Extended Bose–Hubbard model on the chain of fused hexagons at filling 1

Each site of the infinite chain of fused hexagons (two legs ABAB…, with rungs between the A sites) holds any number of bosons, n = b†b. An A site (1/2 of all) has 2 leg bonds and 1 rung bond, and a B site has 2 leg bonds.
H = −Σ_leg K_ij − 2 Σ_rung K_ij + ¼ Σ_leg n_i n_j + ½ Σ_rung n_i n_j + Σ u_i, with K_ij = b_i†b_j + h.c. and u = n(n − 1).
Bound e, the lowest energy per site at mean density ⟨n⟩ = 1.

Bounds and percentage ranges are rounded outwards (lower ends down, upper ends up). Gaps and other percentages come from the printed numbers.

Anderson's bound writes H as a sum of overlapping cluster Hamiltonians h, each at least its lowest level. A chemical potential handles the density: replacing u by v = u + n shifts e by 1. Each h conserves N = Σ n, so small N can be diagonalized (levels at or near the minimum are rounded down, to certified floors). For the tail of large N, h is bounded by a sum of one-site floors, since ±K_ij ≤ n_i + n_j, and n_i n_j ≥ 0.
A leg bond, from A to B, has h = −K₁₂ + ¼n₁n₂ + ¼v₁ + ½v₂. On |0, 2⟩, |1, 1⟩, |2, 0⟩ it is [2, −√2, 0; −√2, 1, −√2; 0, −√2, 1]. For N = 0…4 the lowest levels are 0, −0.633, −0.8137, −0.55, 0.155. For whole n the floor is 0.25n² − n ≥ 0.6n − 2.55 on A and 0.5n² − n ≥ 0.6n − 1.2 on B, so h ≥ 0.6N − 3.75, which is at least −0.75 from N = 5 on.
A rung bond has h = −2K₁₂ + ½n₁n₂ + ½(v₁ + v₂). On |1, 1⟩, |2, 0⟩ (symmetrized) it is [3/2, −4; −4, 2]. For N = 0…6 the lowest levels are 0, −1.5, −2.258, −2.2721, −1.542, −0.066, 2.156. For whole n the floor is 0.5n² − 2n ≥ n − 4.5 on each end, so h ≥ N − 9, which is at least −2 from N = 7 on.
So e ≥ −1 − 0.8137 + 1/4 × (−2.2721) ≥ −2.382.

For the star of bonds around an A site, let h be 0.92u + 0.42n at the centre, plus the mean of u + 1.02n − 2K + 0.5n n_centre over its 2 leg neighbours, plus 0.08u + 0.6n − K + 0.25n n_centre for its rung neighbour. For N = 0…7 the lowest levels are 0, −1.254, −1.947, −2.25, −2.2528, −2.01, −1.557, −0.916, and none is below −0.100 from there to N = 13. For whole n the floor is 0.92n² − 3.5n ≥ 0.6n − 4.52 on the centre, 0.5n² − 0.99n ≥ 0.6n − 1.18 on each of 2 tips and 0.08n² − 0.48n ≥ 0.6n − 3.64 on one tip, so h ≥ 0.6N − 10.52, which is at least −2.12 from N = 14 on. The stars add up to H with u replaced by u + 1.02n, so e ≥ −1.02 + 1/2 × (−2.2528) ≥ −2.147.

Trial states bound e from above. The best Gutzwiller product of one-site states that was found has probabilities P(0), P(1), … ≈ 0.226, 0.440, 0.258, 0.066, 0.009, 0.001, <0.001, … with |⟨b⟩| = 1.07 on A, and 0.372, 0.468, 0.142, 0.017, 0.001, <0.001, … with |⟨b⟩| = 0.87 on B. From its unrounded amplitudes, on-site energy 0.7144, neighbours' interaction 0.4188 and hopping −3.0265 give e ≤ −1.893. Products of clusters of 2 and 1 sites, holding all the rung bonds, give −1.935. Matrix-product states of bond dimension 2, 4, 8 and 12 give −1.978, −2.008, −2.014 and −2.015.

In the table, a cluster's bonds first have equal weights within a class, each with its share of its ends. Then each u, n, K_ij and n_i n_j gets its own weight. The chemical potential is optimized for every entry. Sectors up to the listed N (lower for a row's smaller clusters) are certified one by one, on symmetric states, which hold the lowest level by Perron–Frobenius. A double star is a bond and every bond that touches it. Gaps from the reweighted bounds to −2.015 are relative to T = 3.04, the size of the hopping energy in the matrix-product state.
clusters | sites | N ≤ | states in the largest sector | e ≥ (equal) | e ≥ (reweighted) | gap | seconds
bonds | 2, 2 | 24 | 25 | −2.380 | −2.355 | 11% | 0.2
stars | 4, 3 | 14 | 372 | −2.176 | −2.147 | 4.3% | 0.6
double stars | 5, 6 | 26 | 25060 | −2.101 | −2.082 | 2.2% | 18
hexagons | 6 | 21 | 16588 | −2.085 | −2.085 | 2.3% | 2

Once averaged over the lattice's symmetries, a state has the same ⟨n⟩, ⟨u⟩ and ⟨K⟩ throughout each class, and reweighting exploits that. The optimum of the equally weighted double stars has these uncertified averages:
part | averages | its best share of the class's u or K
α: 1 B site of degree 2 | ⟨n⟩ = 0.77, ⟨u⟩ = 0.30 | 0.06
β: 1 A site of degree 3 | ⟨n⟩ = 1.19, ⟨u⟩ = 0.94 | 0.02
γ: 1 B site of degree 1 | ⟨n⟩ = 0.74, ⟨u⟩ = 0.26 | 0.01
δ: 1 A site of degree 1 | ⟨n⟩ = 1.23, ⟨u⟩ = 0.93 | <0.01
ε: 1 A site of degree 1 | ⟨n⟩ = 1.07, ⟨u⟩ = 0.59 | 0.01
1 leg bond α–β | ⟨K⟩ = 1.79 | 0.03
1 leg bond β–γ | ⟨K⟩ = 1.83 | 0.01
1 rung bond β–δ | ⟨K⟩ = 2.39 | 0.01
1 leg bond α–ε | ⟨K⟩ = 1.78 | 0.02
ζ: 2 A sites of degree 3 | ⟨n⟩ = 1.23, ⟨u⟩ = 1.01 | 0.97
η: 4 B sites of degree 1 | ⟨n⟩ = 0.82, ⟨u⟩ = 0.34 | 0.93
4 leg bonds ζ–η | ⟨K⟩ = 1.95 | 0.94
1 rung bond ζ–ζ | ⟨K⟩ = 2.39 | 0.99
After reweighting, ⟨u⟩ = 0.31 on B sites, ⟨u⟩ = 0.93 to 0.98 on A sites, ⟨K⟩ = 1.89 on leg bonds and ⟨K⟩ = 2.37 on rung bonds. Leaving the weights of n, of u or of the bonds unoptimized gives −2.083, −2.092 or −2.094. With all weights free, also making equivalent sites agree on every P(n) up to n = 4 adds nothing visible. Thus −2.082 ≤ e ≤ −2.015, and the Gutzwiller bound is too high by 4.0% to 6.3% of T.

With the hopping scaled by s, using reweighted stars:
s | e ≥ | Gutzwiller e ≤ | its largest |⟨b⟩|
1/4 | 0.023 | 0.169 | 0.86
1/2 | −0.641 | −0.441 | 0.98
3/4 | −1.379 | −1.148 | 1.04
5/4 | −2.929 | −2.657 | 1.10
3/2 | −3.719 | −3.434 | 1.11
2 | −5.312 | −5.006 | 1.13
As e is concave in s, the true hopping energy at s = 1 is at least (−5.312 + 2.015)/1 = −3.297 and at most (−2.015 + 0.641)/0.5 = −2.748.